Consistent marginals for a spin-½ Heisenberg strip with three sites and seven squares per cell

Each cell n ∈ ℤ has spins aₙ, bₙ and cₙ of length ½ (ħ = 1), and

H = Σₙ [0.5 (aₙ·bₙ + bₙ·cₙ₊₁ + cₙ·aₙ₊₂) + aₙ·cₙ + aₙ·aₙ₊₁ + cₙ·cₙ₊₁].

Bound the ground-state energy per cell, e, by requiring a cluster's density matrix to look translation invariant.

Gaps and percentages come from the printed, rounded numbers, unless stated otherwise.

On the consecutive sites a₁, b₁, c₁, a₂, b₂, c₂, a₃ (written a₁…a₃), sharing each term equally among its copies gives

K = (1/4) (a₁·b₁ + a₂·b₂) + (1/2) (b₁·c₂ + a₁·c₁ + a₂·c₂ + a₁·a₂ + a₂·a₃ + c₁·a₃) + c₁·c₂,

whose translates add up to H. The sectors of K begin at −1.8277 for total spin ½ (14 multiplets), −1.504 for 3/2 (14), −0.560 for 5/2 (6) and 1.125 for 7/2 (1). So e ≥ −1.8277 (bounds are verified and rounded outwards). Averaged over translations, the true state has the same reduced density matrix (marginal) on a₁…a₂ and a₂…a₃, and minimizing ⟨K⟩ under that condition raises the bound to −1.7646. To see what matters, each row below requires one more operator to have the same mean on all its copies in the cluster. Each was picked for its gain and simplicity, from up to 13 tried at that step.

operator | copies' means in the previous optimal density matrix | e ≥ | part of the full gain so far | lost if only this row is dropped (from unrounded values)
bₙ·cₙ | 0.24, 0.10 | −1.7824 | 72% | 25%
aₙ·bₙ | −0.45, −0.30 | −1.7730 | 87% | 26%
(aₙ·cₙ)(bₙ·aₙ₊₁) | −0.083, −0.060 | −1.76651 | 97% | 4%
aₙ·cₙ | −0.335, −0.306 | −1.7656 | 98% | 2%

The multipliers of these conditions add terms that cancel between translates. Rounded, they give the certificate

K′ = 0.1 a₁·b₁ + 0.4 a₂·b₂ + 0.5 b₁·c₂ + 0.4 a₁·c₁ + 0.6 a₂·c₂ + 0.5 a₁·a₂ + 0.5 a₂·a₃ + c₁·c₂ + 0.5 c₁·a₃ + 0.6 b₁·c₁ − 0.6 b₂·c₂ − 0.4 (a₁·c₁)(b₁·a₂) + 0.4 (a₂·c₂)(b₂·a₃).

The sectors of K′ begin at −1.76732 for total spin ½, −1.76754 for 3/2, −0.616 for 5/2 and 1.125 for 7/2. So e ≥ −1.7676. The last row's −1.7656 uses the multipliers before rounding, and the full −1.7646 uses all the conditions, in separate certificates.

Matrix-product states of bond dimension χ give e ≤ −1.315 (χ = 2), −1.445 (χ = 4), −1.481 (χ = 8), −1.487 (χ = 16) and −1.489 (χ = 32). The best product state found has −1.125, so the correlation energy is about 0.364. The table's three lower bounds impose no condition, equal means for the terms of H, and equal marginals. The gap from the third to −1.489 is given relative to the correlation energy.

best cluster tried of each length | states | no condition | terms of H | marginals | gap | time
b₁…a₃ | 64 | −1.940 | −1.940 | −1.935 | 123% | 0.07 s
a₁…a₃ | 128 | −1.8277 | −1.786 | −1.7646 | 76% | 0.09 s
c₁…a₄ | 256 | −1.703 | −1.663 | −1.643 | 42% | 0.08 s
b₁…a₄ | 512 | −1.622 | −1.583 | −1.561 | 20% | 0.1 s
a₁…a₄ | 1024 | −1.634 | −1.577 | −1.557 | 19% | 0.4 s
a₁…b₄ | 2048 | −1.646 | −1.577 | −1.556 | 18% | 1 s
a₁…c₄ | 4096 | −1.631 | −1.573 | −1.556 | 18% | 9 s

Hence −1.556 ≤ e ≤ −1.489. The lower bound comes from the marginals on a₁…b₄, by a separate certificate that is not printed. On a₁…c₄, operators outside H close 20% of the gap left at −1.573.

uncertified mean | optimum on 7 spins | on 12 | trial state
aₙ·bₙ | −0.367 | −0.355 | −0.340
bₙ·cₙ₊₁ | −0.393 | −0.355 | −0.340
aₙ·cₙ | −0.318 | −0.356 | −0.360
aₙ·aₙ₊₁ | −0.394 | −0.354 | −0.335
cₙ·cₙ₊₁ | −0.465 | −0.354 | −0.336
cₙ·aₙ₊₂ | −0.417 | −0.275 | −0.238
bₙ·cₙ | 0.217 | 0.238 | 0.233
(aₙ·cₙ)(bₙ·aₙ₊₁) | −0.071 | −0.084 | −0.083

The optimum has entropy 1.20 bits on a₁…a₃ but 2.26 on a₁…a₂, a drop that no translation-invariant state can have. On a₁…c₄ the drop is 2.0 bits.

With coefficient g on O = aₙ·bₙ + bₙ·cₙ₊₁ + cₙ·aₙ₊₂, equal marginals within a₁…a₄ and freshly optimized trial states with χ ≤ 16 give:

g | e ≥ | e ≤ | product state | gap | ⟨O⟩ at the optimum | in the trial state
0.25 | −1.335 | −1.280 | −0.938 | 16% | −0.763 | −0.724
0.5 | −1.557 | −1.487 | −1.125 | 19% | −0.984 | −0.915
0.75 | −1.819 | −1.730 | −1.313 | 21% | −1.097 | −1.015
1 | −2.102 | −1.992 | −1.500 | 22% | −1.165 | −1.078
1.5 | −2.708 | −2.551 | −1.875 | 23% | −1.255 | −1.151